Handy–Bessis bounds for a superconducting island with Josephson energy −6 cos φ + sin 2φ + 0.4 sin 3φ

A superconducting island has H = 4n² + V in units of its charging energy e²/2C, with V = −6 cos φ + sin 2φ + 0.4 sin 3φ. The phase φ has period 2π, and n = −i d/dφ counts Cooper pairs, with no cut-off. V has a local minimum of −6.63 at φ ≈ −0.356; a local maximum of 6.05 at φ ≈ −3.00. Bound the lowest level, E₀.

Bounds, including derived ones, are rounded outwards (lower ones down, upper ones up). Widths come from the printed numbers.

The lowest state has no node, so cₜ = ∫ψ cos tφ dφ and sₜ = ∫ψ sin tφ dφ are the moments of a positive measure. For a test function h, (H − E)h = R with
  R = −4h″ + (−6 cos φ + sin 2φ + 0.4 sin 3φ − E)h.
At E = E₀, ∫Rψ dφ = 0. Taking h = cos tφ and sin tφ gives
  −3cₜ₊₁ + [4t² − E]cₜ − 3cₜ₋₁ + 0.2sₜ₊₃ + 0.5sₜ₊₂ − 0.5sₜ₋₂ − 0.2sₜ₋₃ = 0
  −0.2cₜ₊₃ − 0.5cₜ₊₂ + 0.5cₜ₋₂ + 0.2cₜ₋₃ − 3sₜ₊₁ + [4t² − E]sₜ − 3sₜ₋₁ = 0
With c₀ = 1, in terms of E, c₁, s₁, c₂, s₂ and c₃,
  s₃ = 2.5E + 15c₁ − 2.5s₂
  c₄ = 2.5c₁ + 20s₁ − 5Es₁ + c₂ − 15s₂ − 2.5c₃
  s₄ = 15 − 6.25E − 57.5c₁ + 5Ec₁ − 2.5s₁ + 15c₂ + 5.25s₂
  c₅ = 2.5 − 37.5E − 230.25c₁ − 65s₁ + 12.5Es₁ − 2.5c₂ + 155s₂ − 5Es₂ + 6.25c₃
  s₅ = −37.5 + 15.625E + 158.75c₁ − 12.5Ec₁ + 5.25s₁ − 117.5c₂ + 5Ec₂ − 13.125s₂ + 15c₃

Their Toeplitz matrix must be positive. Where that fails, some h has R > 0, which the integral above forbids at E₀. At E = −3.2,
  h = 880 + 740 cos φ − 120 sin φ + 130 cos 2φ − 70 sin 2φ + cos 3φ − 30 sin 3φ
  h″ = −740 cos φ + 120 sin φ − 520 cos 2φ + 280 sin 2φ − 9 cos 3φ + 270 sin 3φ
  R = 555 − 431 cos φ − 258.5 sin φ + 249 cos 2φ + 134 sin 2φ − 290.8 cos 3φ − 244 sin 3φ + 56 cos 4φ + 303 sin 4φ + 29 cos 5φ + 26.5 sin 5φ + 6 cos 6φ + 0.2 sin 6φ
R is positive, with minimum 68 at φ ≈ −0.261. As h > 0 too, the local energy E + R/h exceeds E, and E₀ > −3.2 (Barta).
At E = −2.6,
  h = −558 − 580 cos φ + 30 sin φ − 100 cos 2φ + 47.5 sin 2φ − cos 3φ + 20 sin 3φ
  h″ = 580 cos φ − 30 sin φ + 400 cos 2φ − 190 sin 2φ + 9 cos 3φ − 180 sin 3φ
  R = 316.95 − 145.5 cos φ − 254 sin φ − 111 cos 2φ + 59.5 sin 2φ + 246.4 cos 3φ + 116.3 sin 3φ − 26.75 cos 4φ − 226 sin 4φ − 19.5 cos 5φ − 20.5 sin 5φ − 4 cos 6φ − 0.2 sin 6φ
R is positive, with minimum 1.2 at φ ≈ −0.998. Here h < 0, so the local energy E + R/h is below E, and E₀ < −2.6.
The table has the best bounds found as more moments are used, each with an exactly checked h. Diagonalization guides the search for E. The interval's width is relative to the first excitation energy, E₁ − E₀ ≈ 6.15.

moments up to | matrix size | E₀ | width | seconds
harmonic 4 | 5 | [−5.0, −0.008] | 0.81 | 0.03
harmonic 6 | 7 | [−3.11, −2.66] | 0.073 | 0.04
harmonic 8 | 9 | [−2.903, −2.890] | 0.0021 | 0.06
harmonic 10 | 11 | [−2.89704, −2.89684] | 3.3×10⁻⁵ | 0.09
harmonic 12 | 13 | [−2.8969378, −2.8969356] | 3.6×10⁻⁷ | 0.1
harmonic 14 | 15 | [−2.89693672, −2.89693669] | 4.9×10⁻⁹ | 0.2

Perturbation theory about the free island multiplies its lowest state by 1 + h₁ + h₂ + …, with
  h₁ = (1080 cos φ − 45 sin 2φ − 8 sin 3φ)/720
Its partial sums, of the terms as rounded, compare with the best bounds on E₀ as follows.

order | energy term | sum | (sum − nearer bound)/(E₁ − E₀)
0 and 1 | 0 | 0 | 0.47
2 | −32641/7200 ≈ −4.53 | −4.53 | −0.27
3 | −7/240 ≈ −0.03 | −4.56 | −0.27
4 | ≈ 4.35 | −0.21 | 0.44
5 | ≈ 0.04 | −0.17 | 0.44
6 | ≈ −8.85 | −9.02 | −1.0

Let E* be the lowest level for V = −6 cos φ + sin 2φ + 0.2 sin 3φ. With test functions h,
  R = −4h″ + (−6 cos φ + sin 2φ + 0.2 sin 3φ − E)h
  −3cₜ₊₁ + [4t² − E]cₜ − 3cₜ₋₁ + 0.1sₜ₊₃ + 0.5sₜ₊₂ − 0.5sₜ₋₂ − 0.1sₜ₋₃ = 0
  −0.1cₜ₊₃ − 0.5cₜ₊₂ + 0.5cₜ₋₂ + 0.1cₜ₋₃ − 3sₜ₊₁ + [4t² − E]sₜ − 3sₜ₋₁ = 0
  s₃ = 5E + 30c₁ − 5s₂
  c₄ = 5c₁ + 40s₁ − 10Es₁ + c₂ − 30s₂ − 5c₃
  s₄ = 30 − 25E − 190c₁ + 10Ec₁ − 5s₁ + 30c₂ + 24s₂
At E = −3.1,
  h = 673 + 570 cos φ − 90 sin φ + 100 cos 2φ − 50 sin 2φ + cos 3φ − 20 sin 3φ
  h″ = −570 cos φ + 90 sin φ − 400 cos 2φ + 200 sin 2φ − 9 cos 3φ + 180 sin 3φ
  R = 349.3 − 351 cos φ − 194.5 sin φ + 188 cos 2φ + 105 sin 2φ − 215.9 cos 3φ − 212.4 sin 3φ + 31 cos 4φ + 167 sin 4φ + 15 cos 5φ + 10.5 sin 5φ + 2 cos 6φ + 0.1 sin 6φ
R is positive, with minimum 13 at φ ≈ −0.104. Also h > 0, so E* > −3.1.
At E = −2.7,
  h = −118 − 124 cos φ + 13 sin φ − 20 cos 2φ + 8.4 sin 2φ − cos 3φ + 4 sin 3φ
  h″ = 124 cos φ − 13 sin φ + 80 cos 2φ − 33.6 sin 2φ + 9 cos 3φ − 36 sin 3φ
  R = 58 − 53.46 cos φ − 1.6 sin φ + 2.3 cos 2φ − 24.32 sin 2φ + 14.8 cos 3φ + 44 sin 3φ − 2.5 cos 4φ − 34.4 sin 4φ − 2.84 cos 5φ − 2.5 sin 5φ − 0.4 cos 6φ − 0.1 sin 6φ
R is positive, with minimum 1.5 at φ ≈ −0.935. Here h < 0, so the local energy E + R/h is below E, and E* < −2.7.
Moments up to harmonic 14 put E* in [−2.88664552, −2.88664551], and E* − E₀ in [0.01029117, 0.01029121].